The quadrupole moment Θ_xx of InH₃ from energy bounds alone

InH₃ is trigonal planar, in the yz plane with one bond along z. It has In–H = 1.74 Å. Ĥ is the Coulomb Hamiltonian of 6 electrons (18 more are frozen) in 9 orbitals: 3a₁′² 3e′⁴ of Hartree–Fock (RHF) in def2-TZVP (whose core potential replaces a further 28 electrons, not counted in the labels), and the span of their 6 most occupied MP2 natural virtuals. Its rounded integrals define a finite-basis problem, not the continuum one. Energies are in mEh, with totals counted from E(RHF) = −190.914 Eh. The Fock levels are 3a₁′ −559, 3e′ −405, 2a₂″ 237, 4a₁′ 326, 4e′ 452 and 5e′ 607. Percentages are uncertified weights of vectors in excitations i → a of the RHF determinant (only the largest are listed).

ψ is the lowest of 782 ¹A₁ states (in C₂v), and A is the quadrupole moment Θ_xx, ½Σq(3x² − r²) over all charges q, about the centre of nuclear charge (in ea₀²). Operators are projected on these states. Enclose ⟨A⟩ in ψ from the concavity of the lowest energy of Ĥ + λA, using a sharp floor under the second level and these trial states, found anew at each λ in fixed orbitals: configuration interaction truncated by excitation rank. Bounds are rounded outwards. Widths are taken from the printed bounds; other table entries, intermediate steps and diagnostics use unrounded values.

As exceptions, the worked example's bounds on ⟨A⟩, its δ, each λ* and ratios quoted in the text come from the printed numbers. The Ritz bound U is rounded up, and Temple's L down.

Shell by shell, RHF gives −15.912 (nuclei and frozen electrons) + 2×2.317 (3a₁′) + 4×4.346 (3e′) ≈ 6.11. A's spectrum lies between A₋ = −14.9 and A₊ = 27.3. With ψ as a trial state, the lowest ¹A₁ level of Ĥ + λ(A − 6.1) obeys E₀(λ) ≤ E₀(0) + λ(⟨A⟩ − 6.1). So ⟨A⟩ is enclosed by a Ritz bound U ≥ E₀(0) and Temple's L = E − σ²/(β − E) ≤ E₀(±λ), where E and σ are a trial state's mean energy and spread. β is the second level (at λ = 0, 76% 3e′ → 4a₁′) rounded down, and is proved by an untimed Cholesky factorization after lifting the lowest state. λ is in mEh per ea₀².

CISDT (263 functions) has U = −49.30. At λ = 10, L = −55.744 − 51.251²/(418 + 55.744) ≈ −61.29, so ⟨A⟩ ≥ 6.1 + (−61.29 + 49.30)/10 ≈ 4.9. At λ = −10, L = −53.959 − 50.087²/(444 + 53.959) ≈ −59.00, so ⟨A⟩ ≤ 6.1 + (−49.30 + 59.00)/10 ≈ 7.1.
λ | E | σ | β | L | ⟨A⟩
−50 | −187.56 | 37.9 | 382 | −190.09 | ≤ 9.0
−20 | −69.98 | 46.2 | 444 | −74.13 | ≤ 7.4
−10 | −53.96 | 50.1 | 444 | −59.00 | ≤ 7.1
−5 | −50.23 | 51.3 | 441 | −55.59 | ≤ 7.4
−2 | −49.34 | 51.8 | 438 | −54.84 | ≤ 8.9
0 | −49.31 | 51.9 | 435 | −54.88 | –
2 | −49.72 | 52.0 | 433 | −55.32 | ≥ 3.0
5 | −51.16 | 51.9 | 428 | −56.78 | ≥ 4.6
10 | −55.74 | 51.3 | 418 | −61.29 | ≥ 4.9
20 | −72.90 | 48.7 | 391 | −78.01 | ≥ 4.6
50 | −184.16 | 43.0 | 124 | −190.18 | ≥ 3.2

Summed over excited states, the uncertified curvature −E₀″(0) is χ = 2×0.950²/563 (47% 3a₁′ → 4a₁′) + 2×4.50²/643 (64% 3e′ → 4e′) + 2×4.08²/799 (94% 3e′ → 5e′) + … ≈ 0.110. If the uncertainty δ = U − L(0) = 5.58 and χ stayed constant, ±λ would give a width of 2δ/λ + χλ, which is least, 2.2, at λ* = √(11.16/0.110) ≈ 10. Of the actual 2.2, rounding aside, about 51% comes from curvature, 38% from the errors of L and the rest from the error of U.

For each trial space, trying round λ in a range set by λ*, the excitation gap and A's spread, and with the width in units of 0.104, the distance from RHF's 6.105 to the uncertified true 6.001:
trial | dimension | ms each | δ | λ* | best λ tried | lower | upper | width
RHF | 1 | <0.1 | 140 | 50 | ±20 | −5 | 16 | 200
CISD | 77 | 0.7 | 7.2 | 11 | ±10 | 4.5 | 7.4 | 28
CISDT | 263 | 3 | 5.6 | 10 | ±10 | 4.9 | 7.1 | 21
CISDTQ | 552 | 17 | 0.089 | 1.3 | ±1 | 5.85 | 6.15 | 2.9
CISDTQ5 | 726 | 42 | 0.050 | 0.95 | ±1 | 5.89 | 6.11 | 2.1

From CISDT to CISDTQ5, δ shrinks 110-fold and the width 10-fold. ⟨A⟩ is positive, as CISD is the first to prove. Of the uncertified shift, −0.104, changes of occupation (chiefly 3a₁′ −0.021, 3e′ −0.067, 4a₁′ +0.039, 4e′ +0.036 and 5e′ +0.009) supply −0.038. The other −0.066 is off-diagonal, A_pq times the density matrix, with its largest terms from 3a₁′–4a₁′ (2×2.92×(−0.0196) ≈ −0.11), 3e′–5e′ (4×2.16×0.00360 ≈ 0.031) and 3e′–4e′ (4×1.78×0.00254 ≈ 0.018).

Varying In–H, with new orbitals but λ kept near its best value above, CISDTQ5 gives:
In–H | RHF value | β − U | δ | λ | lower | upper
1.50 Å | 5.62 | 621 | 0.019 | ±1 | 5.477 | 5.572
1.74 Å | 6.11 | 485 | 0.050 | ±1 | 5.89 | 6.11
2.00 Å | 6.67 | 347 | 0.17 | ±1 | 6.25 | 6.79
2.30 Å | 7.34 | 214 | 0.70 | ±2 | 6.3 | 7.7
2.80 Å | 8.72 | 77 | 6.3 | ±5 | 4.6 | 9.6

So ⟨A⟩ rises at each step up to 2.00 Å.